Onsager's bound for 44 line charges in a round harmonic trap

44 classical line charges (or point vortices) move in a plane: 25 of kind A (charge q = 1, stiffness s = 1), 3 of kind B (charge q = 1, stiffness s = 3), 8 of kind C (charge q = 1, stiffness s = 6) and 8 of kind D (charge q = 2, stiffness s = 8). A pair at distance r has the energy −qq′ ln r, and the trap gives each particle qsρ²/2, where ρ is its distance from the centre. Enclose the lowest energy E₀.

Bounds are rounded outwards (lower ones down, upper ones up). Percentage gaps come from the printed bounds.

Onsager's idea is to smear each charge over a disc of radius a. By Newton's theorem that can only lower the repulsions, and it adds the self-energy q²(1/8 − ½ ln a). The result is a charged fluid, whose energy is convex in its density, so it can't lie below the fluid's equilibrium.

The fluid. A layer that encloses the charge y balances at ρ² = y/s, and adds (y/2)(1 − ln(y/s)) per unit charge, whose integral is y²(3/8 − ¼ ln(y/s)). Stiffer kinds lie inside, with empty gaps between them.
kind | y | ρ | energy
D | 0 to 16 | 0 to 1.414 | 51.639
C | 16 to 24 | 1.633 to 2 | −16.853
B | 24 to 27 | 2.828 to 3 | −43.630
A | 27 to 52 | 5.196 to 7.211 | −1329.749
The total is −1338.593.

Smearing also raises a particle's trap energy by (1/4)qsa². The two costs are least at a² = q/s, when the disc has the fluid's density, and then total q²(3/8 − ½ ln a). The table uses the unrounded a.
kind | a | cost each | cost in all
A | 1 | 0.375 | 9.375
B | 0.5774 | 0.64965 | 1.949
C | 0.4082 | 0.82294 | 6.584
D | 0.5 | 2.88629 | 23.090
Subtracting 40.998 gives E₀ ≥ −1379.60.

The best of 300 numerical descents gives −1379.60 ≤ E₀ ≤ −1376.43. Its particles lie at these ρ:
kind | fluid | crystal | 2a | median distance to the nearest particle of any kind
A | 5.20–7.21 | 3 at 5.94–6.00, 22 at 6.16–6.45 | 2.00 | 1.57
B | 2.83–3.00 | 3 at 2.85 | 1.15 | 1.58
C | 1.63–2.00 | 8 at 1.80–1.82 | 0.82 | 0.95
D | 0.00–1.41 | 1 at 0.02, 7 at 0.94–1.10 | 1.00 | 0.87

Overlapping discs account for 4.4% of the gap (uncertified, from unrounded values): 25 AA pairs within 2.00, the closest at 1.55 (3.8%) and 11 DD pairs within 1.00, the closest at 0.87 (0.6%). The rest is the smeared crystal's energy above the fluid's. Relative to Σq² = 68, the gap is 4.7%. Other shapes, each at its best size, do no better:
smearing | lower bound | gap
hollow rings | −1382.88 | 9.5%
Gaussian clouds | −1380.91 | 6.6%
discs of one radius, 0.569 | −1383.27 | 10%